6 + 2 unequal charges on the sphere S² with the Yukawa repulsion exp(−2r)/r

8 classical particles lie on the unit sphere in ℝ³: 6 of kind A with charge q = 1 and 2 of kind B with charge q = 10. A pair at chord distance r has the energy qq′ times exp(−2r)/r. Enclose the lowest total energy E₀.

Bounds are rounded outwards (lower ones down, upper ones up). Unless stated otherwise, gaps come from the printed bounds.

Write exp(−2r)/r as f(t), with t = x·y = 1 − r²/2. The zonal polynomials of S² are P₁ = t, P₂ = (3t² − 1)/2, P₃ = (5t³ − 3t)/2, P₄ = (35t⁴ − 30t² + 3)/8, … By the addition theorem, Σ_ij z_i z_j P_k(t_ij) ≥ 0 for any weights z.

First take z = q. Then any h = Σ c_k P_k ≤ f with c₁, c₂, … ≥ 0 gives E₀ ≥ [676c₀ − 206h(1)]/2, as Σq = 26 and Σq² = 206. That is the Delsarte–Yudin problem for M = 338/103 ≈ 3.282 equal particles. If their low multipoles vanished, a particle's partners would have Σ t^j = M⟨t^j⟩ − 1, with the uniform average ⟨t^j⟩, that is −1, 0.0939, … The best h of degree m touches f at the nodes t of their Gauss or Radau rule, with weights w, and proves 103 Σ w f. The table uses the unrounded t and w.
m | t (w) | f(t) | lower bound
1 | −0.438 (2.28) | 0.01983 | 4.66

A single h touches f at the same t for all pairs, whatever their charges. Instead give pairs of the kinds a and b their own h_ab = c_ab + Σ G_k[a, b] P_k ≤ f. If the matrices G_k are positive semidefinite, each multipole term T_k = ½ Σ_ij q_i q_j G_k[a_i, a_j] P_k(t_ij) is nonnegative, and E is a constant plus Σ_pairs qq′(f − h_ab) + Σ T_k. A certificate of degree 3, checked in interval arithmetic, is
h_AA = 0.092546 + 0.1803 P₁ + 0.14612 P₂ + 0.06695 P₃
h_AB = 0.053278 + 0.06892 P₁ + 0.02377 P₂ − 0.00102 P₃
h_BB = 0.031099 + 0.02635 P₁ + 0.00387 P₂ + 0.00002 P₃
The G_k pass an exact positivity test, with determinants 9.4×10⁻⁷, 4.7×10⁻⁷, 3.0×10⁻⁷. The constant is qq′c_ab for each pair, less ½q² Σ_k G_k[a, a] for each particle:
E₀ ≥ 15 × 0.092546 + 120 × 0.053278 + 100 × 0.031099 − 3 × 0.39337 − 100 × 0.03024 = 6.68734.

Semidefinite programs give the best certificates. The middle columns are the dual optimum's nearest shell with at least 0.05 partners, as t (partners), and are uncertified.
degree | A around A | A around B | B around B | lower bound | seconds
1 | 0.148 (5) | −0.215 (6) | −0.68 (1) | 5.64 | 0.07
2 | 0.449 (3.47) | −0.13 (6) | −0.801 (1) | 6.385 | 0.1
3 | 0.52 (3.15) | −0.092 (5.44) | −0.723 (1) | 6.688 | 0.1
4 | 0.544 (2) | −0.018 (5.93) | −0.753 (0.19) | 6.86932 | 0.2
7 | 0.517 (1.97) | −0.005 (5.97) | −0.776 (0.06) | 6.878027 | 0.3
14 | 0.517 (1.97) | −0.005 (5.97) | −0.776 (0.06) | 6.878031 | 0.5

The best of 800 numerical descents (point group D6h) has its nearest pairs in these ranges (up to four in a row).
pairs | t (partners) | energy of all such pairs
A around A | 0.5 (2), −0.5 (2), −1 (1) | 0.9479154
A around B | 0 (6) | 5.0152889
B around B | −1 (1) | 0.9157819
So 6.878031 ≤ E₀ ≤ 6.878987. Relative to the upper bound, the gap is 32% with a single h of degree 1, and with matrices 18% at degree 1, 7.2% at 2, 2.8% at 3, 0.14% at 4, 0.014% at 7 and 0.014% at 14.

From unrounded values, the last gap comes from f − h on AA pairs (58%), T₄ (17%), f − h on AB pairs (12%), T₁₄ (8%) and other terms, each no larger (5% in all). In the degree-14 certificate, the top eigenvectors of G₁, G₂, …, times the charges, weight a B 3.6, 1.51, −0.44, −1.17, 0.55 times as much as an A, against the charge ratio 10.